Slicing a valley into transverse oscillators

A particle in two dimensions has H = −∇² + V with V = 4x² + (3x² + 2)²y² (ħ²/2m = 1). E₀ is its lowest energy. Bound E₀ from below by solving for y at fixed x, and from above by a trial state.

Bounds are rounded outwards (lower ones down, upper ones up). Gaps and percentages come from the rounded numbers as printed.

At fixed x the y oscillator has energy at least 3x² + 2. So E₀ is at least the lowest level of a particle on the line, for which now V = 7x² + 2. Its ground state is even, so work on x > 0. For real W(x), integrating ‖ψ′ + Wψ‖² by parts gives H = A†A + U, with A = d/dx + W and U = V + W′ − W² (W(0) = 0 leaves no boundary term). As A†A ≥ 0, E₀ ≥ inf U, and a number lies under U if the difference can be written with no negative term.

With W = ax, U = (7 − a²)x² + a + 2, and inf U is largest near a = 2.65. For W = 66x/25,
  W′ = 66/25 and W² = 4356x²/625
  U = 19x²/625 + 116/25
  U − 116/25 = 19x²/625 ≥ 0
so E₀ ≥ 116/25 = 4.64.

Upper bound, in the plane. Under ψ², let x and y be independent Gaussians with variances α and β, and means 0. The Gaussian has ⟨H⟩ = 1/(4α) + 1/(4β) + 4α + β(27α² + 12α + 4), and α = 3/16 and β = 3/16 give E₀ ≤ 4/3 + 4/3 + 3/4 + 5529/4096 = 58571/12288 < 4.767.

So 4.640 ≤ E₀ ≤ 4.767, a gap of 2.7% of the zero-point energy. Numerically (uncertified) E₀ ≈ 4.6917. On the same scale the lower bound misses it by 1.1%, and the upper by 1.6%. The problem on the line has its level near 4.6458, so slicing causes 89% of the best lower bound's miss.